A sum of squares for a multi-spin Ising model in a transverse field on a graph of six sites and nine bonds

Each site has a spin ½ with Pauli matrices X, Y, Z, and a string is a product of these. Enclose the lowest eigenvalue E₀ of
  (a) H = 2Z₁Z₂Z₃ + 2Z₂Z₃Z₄ + 2Z₃Z₄Z₆ + 2Z₃Z₅Z₆ − X₁ − X₂ − X₃ − X₄ − X₅ − X₆
  (b) H = −4Z₁Z₂Z₃ − 4Z₂Z₃Z₄ − 4Z₃Z₄Z₆ − 4Z₃Z₅Z₆ − X₁ − X₂ − X₃ − X₄ − X₅ − X₆

Bounds are rounded outwards (lower ones down, upper ones up). Unless stated otherwise, percentages come from the rounded numbers as printed.

(a) Giving each term its own lowest eigenvalue, E₀ ≥ −14. The aim is to write the energy as a constant plus squares A†A, whose means cannot be negative. H is unchanged by the site permutation (1 5)(2 6). Average the ground state over the group that this generates, and write ≃ between operators that then have equal means. Then H ≃ 4Z₁Z₂Z₃ + 4Z₂Z₃Z₄ − 2X₁ − 2X₂ − X₃ − X₄. In A†A, two strings with real coefficients leave a cross term only if they commute, and a relative factor i reverses that. Take
  A₁ = 10 + 6Z₂Z₃Z₄ + 2Z₃Z₄Z₆ − 4X₂ − X₃ − 2X₄ + 3iZ₁Y₂Z₃ − iZ₂Y₃Z₄ + iY₃Z₄Z₆
    A₁†A₁ = 172 + 118Z₂Z₃Z₄ + 42Z₃Z₄Z₆ − 80X₂ − 28X₃ − 40X₄ + 22Z₂Z₆ + 36Z₁X₂Z₄ + 8Z₂X₃Z₆ − 16X₂Z₃Z₄Z₆ + 8X₂X₃ + 16X₂X₄ + 24Z₁Z₂Z₃ + 8Y₂Y₃Z₄ + 4X₃X₄ − 6Z₁Y₂Y₃ + 4Z₂Y₃Y₄ − 4Y₃Y₄Z₆ − 6Z₁X₂X₃Z₄ ≃ 172 + 160Z₂Z₃Z₄ − 80X₂ − 28X₃ − 40X₄ + 22Z₂Z₆ + 36Z₁X₂Z₄ + 8Z₂X₃Z₆ − 16Z₂Z₃Z₄X₆ + 8X₂X₃ + 16X₂X₄ + 24Z₁Z₂Z₃ + 8Y₂Y₃Z₄ + 4X₃X₄ − 6Z₁Y₂Y₃ − 6Z₁X₂X₃Z₄
  A₂ = 10 + 9Z₃Z₅Z₆ − 6X₅ − 4iZ₂Z₃Y₄ + 4iZ₃Y₄Z₆ − iY₃Z₅Z₆ − 3iZ₃Z₄Y₆
    A₂†A₂ = 259 + 180Z₃Z₅Z₆ − 120X₅ − 18X₃ − 54Z₄Z₅X₆ + 12Y₃Y₅Z₆ − 32Z₂Z₆ − 24X₄X₆ + 6X₃Z₄Z₅X₆ ≃ 259 + 180Z₁Z₂Z₃ − 120X₁ − 18X₃ − 54Z₁X₂Z₄ + 12Y₁Z₂Y₃ − 32Z₂Z₆ − 24X₂X₄ + 6Z₁X₂X₃Z₄
  A₃ = 3X₃ − X₆ − iY₁Z₂Z₃ − iY₂Z₃Z₄ − 2iY₃Z₅Z₆ − Z₂Z₆
    A₃†A₃ = 17 − 6X₃X₆ − 6Y₁Z₂Y₃ − 6Y₂Y₃Z₄ + 12Z₃Z₅Z₆ − 6Z₂X₃Z₆ + 4Y₃Z₅Y₆ + 2X₂Z₃Z₄Z₆ ≃ 17 − 6X₂X₃ − 6Y₁Z₂Y₃ − 6Y₂Y₃Z₄ + 12Z₁Z₂Z₃ − 6Z₂X₃Z₆ + 4Z₁Y₂Y₃ + 2Z₂Z₃Z₄X₆
Let W = 3A₁†A₁ + 2A₂†A₂ + 4A₃†A₃, and compare it with the energy term by term:
operator | coefficient in W | in 120H
Z₁Z₂Z₃ | 3·24 + 2·180 + 4·12 = 480 | 480
Z₂Z₃Z₄ | 3·160 = 480 | 480
X₁ | 2·(−120) = −240 | −240
X₂ | 3·(−80) = −240 | −240
X₃ | 3·(−28) + 2·(−18) = −120 | −120
X₄ | 3·(−40) = −120 | −120
Z₂Z₆ | 3·22 + 2·(−32) = 2 | 0
Z₁X₂Z₄ | 3·36 + 2·(−54) = 0 | 0
Z₂X₃Z₆ | 3·8 + 4·(−6) = 0 | 0
Z₂Z₃Z₄X₆ | 3·(−16) + 4·2 = −40 | 0
X₂X₃ | 3·8 + 4·(−6) = 0 | 0
X₂X₄ | 3·16 + 2·(−24) = 0 | 0
Y₂Y₃Z₄ | 3·8 + 4·(−6) = 0 | 0
X₃X₄ | 3·4 = 12 | 0
Z₁Y₂Y₃ | 3·(−6) + 4·4 = −2 | 0
Z₁X₂X₃Z₄ | 3·(−6) + 2·6 = −6 | 0
Y₁Z₂Y₃ | 2·12 + 4·(−6) = 0 | 0
1 | 3·172 + 2·259 + 4·17 = 1102 | 0
So 120H ≃ W − 1102 − 2Z₂Z₆ + 40Z₂Z₃Z₄X₆ − 12X₃X₄ + 2Z₁Y₂Y₃ + 6Z₁X₂X₃Z₄. As ⟨W⟩ ≥ 0 and no string's mean exceeds 1 in size, E₀ ≥ (−1102 − 2 − 40 − 12 − 2 − 6)/120 = −97/10 = −9.7.

For an upper bound, take these blocks side by side (unnormalized, with Z = 1 on ↑):
  |↑⟩ + 4|↓⟩ on site 1, with ⟨X₁⟩ = 8/17, ⟨Z₁⟩ = −15/17
  |↑↓↓⟩ + |↓↓↑⟩ + 7|↓↓↓⟩ on sites 2, 3 and 4, with ⟨X₂⟩ = ⟨X₄⟩ = 14/51, ⟨X₃⟩ = 0, ⟨Z₃⟩ = −1, ⟨Z₂Z₃⟩ = ⟨Z₃Z₄⟩ = 49/51, ⟨Z₂Z₃Z₄⟩ = −47/51
  |↑↑⟩ + 2|↑↓⟩ + |↓↑⟩ + 7|↓↓⟩ on sites 5 and 6, with ⟨X₅⟩ = 6/11, ⟨X₆⟩ = 18/55, ⟨Z₆⟩ = −51/55, ⟨Z₅Z₆⟩ = 9/11
A term's mean is the product of its parts' means in the blocks. This gives ⟨H⟩ = 2·(−15/17)·(49/51) + 2·(−47/51) + 2·(49/51)·(−51/55) + 2·(−1)·(9/11) − 8/17 − 14/51 − 14/51 − 6/11 − 18/55 ≤ −8.8491.

Hence −9.7 ≤ E₀ ≤ −8.8491, a gap of 9.6% of the trial energy's depth below the spectrum's mean (at 0). Numerically (uncertified) E₀ ≈ −9.1732, so the lower bound has 62% of the slack. Of the unrounded lower bound's slack in the ground state, in shares rounded to add up, the squares in turn hold 5%, 9%, 13%, and the leftover terms 73%.

(b) Term by term, E₀ ≥ −22. Average as before. Then H ≃ −8Z₁Z₂Z₃ − 8Z₂Z₃Z₄ − 2X₁ − 2X₂ − X₃ − X₄. Take
  A₁ = 8 − 7Z₂Z₃Z₄ − 2X₂ − X₃ − X₄ − iZ₁Y₂Z₃
    A₁†A₁ = 120 − 112Z₂Z₃Z₄ − 32X₂ − 16X₃ − 16X₄ + 14Z₁X₂Z₄ + 4X₂X₃ + 4X₂X₄ − 4Z₁Z₂Z₃ + 2X₃X₄ + 2Z₁Y₂Y₃
  A₂ = X₂ − 6X₃ − 3iZ₁Z₂Y₃ − 3iY₃Z₄Z₆
    A₂†A₂ = 55 − 12X₂X₃ − 6Z₁Y₂Y₃ − 36Z₁Z₂Z₃ − 36Z₃Z₄Z₆ + 18Z₁Z₂Z₄Z₆ ≃ 55 − 12X₂X₃ − 6Z₁Y₂Y₃ − 36Z₁Z₂Z₃ − 36Z₂Z₃Z₄ + 18Z₁Z₂Z₄Z₆
  A₃ = Z₄Z₅ − Z₂Z₆
    A₃² = 2 − 2Z₂Z₄Z₅Z₆ ≃ 2 − 2Z₁Z₂Z₄Z₆
  A₄ = 8 − 7Z₁Z₂Z₃ − 2X₁ + iY₂Z₃Z₄ − iZ₂Z₃Y₄
    A₄†A₄ = 119 − 112Z₁Z₂Z₃ − 32X₁ − 14Z₁X₂Z₄ − 2X₂X₄
Let W = 3A₁†A₁ + A₂†A₂ + 9A₃² + 3A₄†A₄:
operator | in W | in 48H
Z₁Z₂Z₃ | 3·(−4) − 36 + 3·(−112) = −384 | −384
Z₂Z₃Z₄ | 3·(−112) − 36 = −372 | −384
X₁ | 3·(−32) = −96 | −96
X₂ | 3·(−32) = −96 | −96
X₃ | 3·(−16) = −48 | −48
X₄ | 3·(−16) = −48 | −48
Z₁X₂Z₄ | 3·14 + 3·(−14) = 0 | 0
X₂X₃ | 3·4 − 12 = 0 | 0
X₂X₄ | 3·4 + 3·(−2) = 6 | 0
X₃X₄ | 3·2 = 6 | 0
Z₁Y₂Y₃ | 3·2 − 6 = 0 | 0
Z₁Z₂Z₄Z₆ | 18 + 9·(−2) = 0 | 0
1 | 3·120 + 55 + 9·2 + 3·119 = 790 | 0
So 48H ≃ W − 790 − 12Z₂Z₃Z₄ − 6X₂X₄ − 6X₃X₄. Thus E₀ ≥ (−790 − 12 − 6 − 6)/48 = −407/24 ≥ −16.9584.

For an upper bound, take these blocks side by side:
  |↑↓⟩ + 7|↓↓⟩ on sites 1 and 2, with ⟨X₁⟩ = 7/25, ⟨X₂⟩ = 0, ⟨Z₂⟩ = −1, ⟨Z₁Z₂⟩ = 24/25
  |↑↓⟩ on sites 3 and 4, with ⟨X₃⟩ = ⟨X₄⟩ = 0, ⟨Z₃⟩ = 1, ⟨Z₃Z₄⟩ = −1
  |↑↓⟩ + 7|↓↓⟩ on sites 5 and 6, with ⟨X₅⟩ = 7/25, ⟨X₆⟩ = 0, ⟨Z₆⟩ = −1, ⟨Z₅Z₆⟩ = 24/25
This gives ⟨H⟩ = −4·(24/25) − 4·(−1)·(−1) − 4·(−1)·(−1) − 4·(24/25) − 7/25 − 7/25 = −16.24.

Hence −16.9584 ≤ E₀ ≤ −16.24, a gap of 4.4% of the trial energy's depth below the spectrum's mean (at 0). Numerically E₀ ≈ −16.5022, so the lower bound has 64% of the slack. The squares hold 11%, 6%, 5%, 25%, and the leftover terms 53%.